The transverse-field Ising model on a 13-site fragment of the kagome lattice, at Γ = 1

With Pauli matrices on 13 sites, H = C − Γ Σ Xᵢ and C = Σ J ZᵢZⱼ over 18 bonds:
J = 2 on 5–6, 7–8, 12–13
J = 1 on 1–5, 3–8, 4–5, 5–10, 6–10, 7–11, 8–9, 8–11, 10–12, 11–13
J = −1 on 1–4, 2–6, 2–7, 3–9, 6–7
Bound the lowest energy E₀.

Bounds are rounded outwards (lower ones down, upper ones up), and the values g(b) are rounded down before they are summed. Errors come from the printed bounds.

C is least, −17, in 4 configurations, such as {5,8,11,12} down, which frustrates 6–10, 8–11. So −17 − 13×1 = −30 ≤ E₀ ≤ −17. Give each site half of its bonds' energy, of size at most ½Σ|J|. Xᵢ anticommutes with that, so E₀ ≥ −5×√(1² + 1²) − 4×√(1² + 1.5²) − 4×√(1² + 2.5²) ≥ −25.053. That ignores frustration. Sharing out only 0.85C, and bounding the rest by C's minimum, E₀ ≥ −0.15×17 − 5×√(1² + 0.85²) − 4×√(1² + 1.275²) − 4×√(1² + 2.125²) ≥ −24.988.

No off-diagonal element is positive, so E₀ ≥ min Hψ/ψ over configurations, for any ψ > 0 (Barta). Take ψ = r^(C/2) with r = 0.7. If flipping site i raises C by 2bᵢ, then Hψ/ψ = Σ g(bᵢ) with g(b) = −b/2 − 0.7ᵇ, which is at least −2.669 at b = 5, −1.843 at 3, −1.49 at 2, −1.2 at 1, −1 at 0, −0.929 at −1, −1.041 at −2, −1.416 at −3, −3.45 at −5. The worst configuration at each value of C:
C | configurations | down spins of the worst | Hψ/ψ
−17 | 4 | {5,8,11,12} | 2g(5) + 4g(3) + 5g(2) + 2g(1) ≥ −22.56
−15 | 12 | {5,8,12} | 2g(5) + 3g(3) + 5g(2) + 2g(1) + g(−1) ≥ −21.646
−13 | 52 | {3,5,8,11,12} | 2g(5) + 3g(3) + 3g(2) + 3g(1) + g(0) + g(−2) ≥ −20.978
−11 | 132 | {5,8,10} | 2g(5) + 2g(3) + 5g(2) + g(1) + 2g(−1) + g(−3) ≥ −20.948
−9 | 282 | {5,8} | 2g(5) + 2g(3) + 5g(2) + 2g(−1) + 2g(−3) ≥ −21.164
−7 | 544 | {8,11,12} | g(5) + 3g(3) + 3g(2) + g(1) + 2g(0) + 2g(−1) + g(−5) ≥ −21.176
−5 | 804 | {5,12} | g(5) + 2g(3) + 3g(2) + 2g(1) + 2g(0) + g(−1) + g(−3) + g(−5) ≥ −21.02
−3 | 1072 | {2,3,7,9,11,12} | g(5) + 2g(3) + 2g(2) + 2g(1) + 3g(0) + g(−1) + 2g(−5) ≥ −22.564
−1 | 1250 | {1,2,4,6,12} | 3g(3) + 2g(2) + 2g(1) + 3g(0) + g(−3) + 2g(−5) ≥ −22.225
1 | 1164 | {1,2,4,6,10,12} | g(5) + 2g(2) + 3g(1) + 3g(0) + g(−1) + g(−3) + 2g(−5) ≥ −21.494
3 | 1036 | {1,2,4,6,10} | g(5) + 2g(2) + 2g(1) + 3g(0) + g(−1) + 2g(−3) + 2g(−5) ≥ −21.71
5 | 836 | {1,2,4,6} | 2g(3) + 2g(2) + 3g(0) + g(−1) + 3g(−3) + 2g(−5) ≥ −21.743
7 | 494 | {3,7,8,9,11,12} | 2g(3) + 5g(0) + 2g(−1) + g(−3) + 3g(−5) ≥ −22.31
9 | 264 | {1,2,6} | g(3) + g(1) + 4g(0) + g(−1) + g(−2) + 3g(−3) + 2g(−5) ≥ −20.161
11 | 156 | {1,4,5,6,10,12} | 2g(1) + 5g(0) + 3g(−3) + 3g(−5) ≥ −21.998
13 | 72 | {1,4,5,6,10} | 5g(0) + 2g(−1) + 3g(−3) + 3g(−5) ≥ −21.456
15 | 18 | {2} | 4g(0) + g(−2) + 6g(−3) + 2g(−5) ≥ −20.437
So Barta's bound is E₀ ≥ −22.564.

The eigenvector certifies −20.25346 ≤ E₀ ≤ −20.25345. It has mean X ≈ 0.50, and weight ≈ 0.37 on the 4 minima of C. Optimized Barta and Rayleigh bounds, with sizes counted after symmetry, and errors from that upper end relative to the 3.25345 that it gains below −17:
  log ψ ∝ C (1 parameter): −22.559 (71%) and −19.622 (19%)
  a weight per bond (9 parameters, 0.1 s): −21.174 (28%) and −19.785 (14%)
  + ZᵢZⱼ at distance 2 (18 parameters, 0.5 s): −20.642 (12%) and −20.110 (4.4%)
  + all ZᵢZⱼ (31 parameters, 0.3 s): −20.488 (7.2%) and −20.201 (1.6%)
  + any function of each bᵢ (38 parameters, 0.5 s): −20.434 (5.5%) and −20.213 (1.2%)
Minimizing ⟨H⟩ subject only to ⟨O†O⟩ ≥ 0 needs no enumeration. It gives −20.895 (20%; 99 moments) with O spanned by 1 and single Paulis, −20.801 (17%; 223 moments) with bond ZZ too and −20.305 (1.6%; 1412 moments, 2 s) with all bond strings.

The two simple lower bounds at other fields, each retuned, with wC shared out among the sites and the rest bounded by C's minimum:
Γ | w | anticommutation ≥ | r | Barta ≥ | E₀ ≤
0.25 | 0.2 | −19.00 | 0.521 | −17.77 | −17.19
3 | 1 | −44.85 | 0.8547 | −43.32 | −41.26
10 | 1 | −131.93 | 0.9515 | −131.36 | −130.67